The transverse-field Ising model on a polyhedron of 6 triangles, 3 quadrilaterals and 1 hexagon, at Γ = 3

With Pauli matrices on 10 sites, H = C − Γ Σ Xᵢ and C = Σ J ZᵢZⱼ over 18 bonds:
J = 2 on 1–2, 1–6, 3–4, 3–10, 7–9, 8–9
J = 1 on 1–7, 2–3, 2–4, 6–7, 8–10, 9–10
J = −1 on 2–6, 4–5, 4–10, 5–6, 5–8, 7–8
Bound the lowest energy E₀.

Bounds are rounded outwards (lower ones down, upper ones up), and the values g(b) are rounded down before they are summed. Errors come from the printed bounds.

C is least, −18, in 2 configurations, such as {1,3,9} down, which frustrates 2–4, 6–7, 8–10. So −18 − 10×3 = −48 ≤ E₀ ≤ −30, the energy with every X = 1. Give each site half of its bonds' energy, of size at most ½Σ|J|. Xᵢ anticommutes with that, so E₀ ≥ −√(3² + 1.5²) − 9×√(3² + 2.5²) ≥ −38.501.

No off-diagonal element is positive, so E₀ ≥ min Hψ/ψ over configurations, for any ψ > 0 (Barta). Take ψ = r^(C/2) with r = 0.8552. If flipping site i raises C by 2bᵢ, then Hψ/ψ = Σ g(bᵢ) with g(b) = −b/2 − 3×0.8552ᵇ, which is at least −3.873 at b = 5, −3.377 at 3, −3.066 at 1, −3.008 at −1, −3.297 at −3, −4.059 at −5. The worst configuration at each value of C:
C | configurations | down spins of the worst | Hψ/ψ
−18 | 2 | {1,3,9} | 3g(5) + 7g(3) ≥ −35.258
−16 | 6 | {1,3,7,8} | 2g(5) + 7g(3) + g(1) ≥ −34.451
−14 | 6 | {1,3,5,7,8} | 2g(5) + 6g(3) + g(1) + g(−1) ≥ −34.082
−12 | 20 | {1,3,4,9} | 3g(5) + 3g(3) + 3g(1) + g(−3) ≥ −34.245
−10 | 48 | {2,5,6,7,8} | 3g(5) + 3g(3) + g(1) + 2g(−1) + g(−3) ≥ −34.129
−8 | 54 | {1,3} | 2g(5) + 4g(3) + g(1) + 2g(−1) + g(−5) ≥ −34.395
−6 | 74 | {2,3,6} | g(5) + 4g(3) + 2g(1) + 2g(−1) + g(−5) ≥ −33.588
−4 | 108 | {2,3,5,6} | g(5) + 4g(3) + g(1) + 2g(−1) + g(−3) + g(−5) ≥ −33.819
−2 | 114 | {2,4,5,6,7} | g(5) + 2g(3) + 4g(1) + g(−1) + 2g(−5) ≥ −34.017
0 | 130 | {2,4,5,6} | g(5) + 2g(3) + 3g(1) + g(−1) + g(−3) + 2g(−5) ≥ −34.248
2 | 132 | {1} | g(5) + 2g(3) + g(1) + 3g(−1) + g(−3) + 2g(−5) ≥ −34.132
4 | 108 | {1,4,5,6} | g(3) + 4g(1) + 2g(−1) + g(−3) + 2g(−5) ≥ −33.072
6 | 92 | {2,3,5} | 2g(3) + 2g(1) + g(−1) + 3g(−3) + 2g(−5) ≥ −33.903
8 | 66 | {1,5} | g(5) + 2g(1) + g(−1) + 4g(−3) + 2g(−5) ≥ −34.319
10 | 42 | {2,4,5} | 3g(1) + 2g(−1) + 2g(−3) + 3g(−5) ≥ −33.985
12 | 20 | {} | g(3) + 3g(−1) + 3g(−3) + 3g(−5) ≥ −34.469
18 | 2 | {5} | 7g(−3) + 3g(−5) ≥ −35.256
So Barta's bound is E₀ ≥ −35.258.

The eigenvector certifies −33.21810 ≤ E₀ ≤ −33.21809. It has mean X ≈ 0.89, and weight ≈ 0.035 on the 2 minima of C. Optimized Barta and Rayleigh bounds, with sizes counted after symmetry, and errors from that upper end relative to the 3.21809 that it gains below −30:
  log ψ ∝ C (1 parameter): −35.252 (63%) and −33.167 (1.6%)
  a weight per bond (6 parameters): −34.190 (30%) and −33.197 (0.66%)
  + ZᵢZⱼ at distance 2 (13 parameters): −33.418 (6.2%) and −33.2170 (0.034%)
  + all ZᵢZⱼ (15 parameters): −33.401 (5.7%) and −33.2174 (0.021%)
  + any function of each bᵢ (23 parameters): −33.287 (2.1%) and −33.2179 (<0.01%)
Minimizing ⟨H⟩ subject only to ⟨O†O⟩ ≥ 0 needs no enumeration. It gives −33.403 (5.7%; 49 moments) with O spanned by 1 and single Paulis, −33.403 (5.7%; 130 moments) with bond ZZ too and −33.2206 (0.078%; 980 moments, 0.9 s) with all bond strings.

The two simple lower bounds at other fields, each retuned, with wC shared out among the sites and the rest bounded by C's minimum:
Γ | w | anticommutation ≥ | r | Barta ≥ | E₀ ≤
0.25 | 0.1 | −19.68 | 0.51 | −18.26 | −18.09
1 | 0.45 | −24.66 | 0.6972 | −20.87 | −19.49
10 | 1 | −102.89 | 0.9515 | −101.73 | −100.92